Weighted Anderson clusters for a spin-1 Heisenberg strip with three sites, one square and two pentagons per cell

Each cell n ∈ ℤ has spins aₙ, bₙ and cₙ of length 1 (ħ = 1), and

H = Σₙ [aₙ·bₙ + bₙ·cₙ + aₙ·bₙ₊₁ + bₙ·cₙ₊₁ + cₙ·aₙ₊₁].

Bound the ground-state energy per cell, e, by sharing each coupling among its copies in a finite cluster, equally and then optimally.

Gaps come from the printed, rounded bounds.

If the translates of K add up to H, then e is at least K's lowest level. All bounds are verified and rounded outwards. On the consecutive sites a₁, b₁, c₁, a₂, b₂, c₂ (written a₁…c₂), equal shares give

K = (1/2) (a₁·b₁ + a₂·b₂ + b₁·c₁ + b₂·c₂) + a₁·b₂ + b₁·c₂ + c₁·a₂.

The lowest sectors of K begin at −6.762 for total spin 0 (15 multiplets), −6.160 for 1 (36), −4.963 for 2 (40) and −3.230 for 3 (29). So e ≥ −6.762.

The lowest multiplet has ⟨a₁·b₁⟩ = −1.05 and ⟨a₂·b₂⟩ = −0.23; ⟨b₁·c₁⟩ = −0.23 and ⟨b₂·c₂⟩ = −1.05. To first order, moving part of a positive coupling to a copy with a higher mean raises the level. Optimizing and rounding gives

K = (1/3) a₁·b₁ + (2/3) a₂·b₂ + (2/3) b₁·c₁ + (1/3) b₂·c₂ + a₁·b₂ + b₁·c₂ + c₁·a₂.

The lowest sectors of K begin at −6.6041 for total spin 0, −6.261 for 1, −5.004 for 2 and −3.258 for 3. So e ≥ −6.605.

Matrix-product states of bond dimension χ give e ≤ −4.434 (χ = 2), −4.715 (χ = 4), −5.015 (χ = 8), −5.203 (χ = 16), −5.254 (χ = 32) and −5.272 (χ = 48). For 6 of the 8 clusters tried, picked by their results, the table has the lower bound with equal shares, that level's total spin, and the bound with optimized shares. A gap is the distance to −5.272 as a fraction of |e| ≈ 5.272.

cluster | spins | states | equal shares | total spin | gap | optimized | gap | time
a₁…c₂ | 6 | 729 | −6.762 | 0 | 28% | −6.605 | 25% | 0.03 s
a₁…a₃ | 7 | 2187 | −6.250 | 0 | 19% | −6.209 | 18% | 0.07 s
b₁…b₃ | 7 | 2187 | −6.121 | 1 | 16% | −5.974 | 13% | 0.04 s
c₁…c₃ | 7 | 2187 | −6.250 | 0 | 19% | −6.209 | 18% | 0.07 s
a₁…b₃ | 8 | 6561 | −6.255 | 0 | 19% | −5.931 | 13% | 0.2 s
a₁…c₃ | 9 | 19683 | −5.900 | 0 | 12% | −5.698 | 8.1% | 0.5 s

So −5.698 ≤ e ≤ −5.272. The lower bound comes from the row a₁…c₃, by a separate certificate that is not printed. On b₁…b₃ optimizing gains 0.147. With the rest kept equal, reweighting aₙ·bₙ alone recovers 34% of the unrounded gain; bₙ·cₙ alone, 34%; cₙ·aₙ₊₁ alone, under 0.1% (separate gains need not add up).

On a₁…c₃, the rounded shares below, listed from left to right, prove e ≥ −5.703. This cluster's −5.698 in the table above uses the shares before rounding. At the optimum, some state of the lowest level gives all copies of a term one mean. The means are uncertified.

term | copies' means at equal shares | new shares | common mean at the optimum | trial state
aₙ·bₙ | −1.30, −0.55, −0.75 | 0.12, 0.63, 0.25 | −0.834 | −0.863
bₙ·cₙ | −0.75, −0.55, −1.30 | 0.25, 0.63, 0.12 | −0.834 | −0.863
aₙ·bₙ₊₁ | −1.31, −1.32 | 0.55, 0.45 | −1.334 | −1.178
bₙ·cₙ₊₁ | −1.32, −1.31 | 0.45, 0.55 | −1.334 | −1.178
cₙ·aₙ₊₁ | −1.53, −1.53 | 0.5, 0.5 | −1.361 | −1.190

With coupling J on cₙ·aₙ₊₁, the cluster a₁…c₂ has these rounded best shares. The upper bounds use χ ≤ 16.

J | equal-share bound | shares of aₙ·bₙ | bₙ·cₙ | e ≥ | e ≤
0.25 | −5.344 | 0.45, 0.55 | 0.55, 0.45 | −5.335 | −4.694
0.5 | −5.785 | 0.4, 0.6 | 0.6, 0.4 | −5.682 | −4.642
1.5 | −7.746 | 0.3, 0.7 | 0.7, 0.3 | −7.548 | −5.839
2 | −8.734 | 0.25, 0.75 | 0.75, 0.25 | −8.507 | −6.517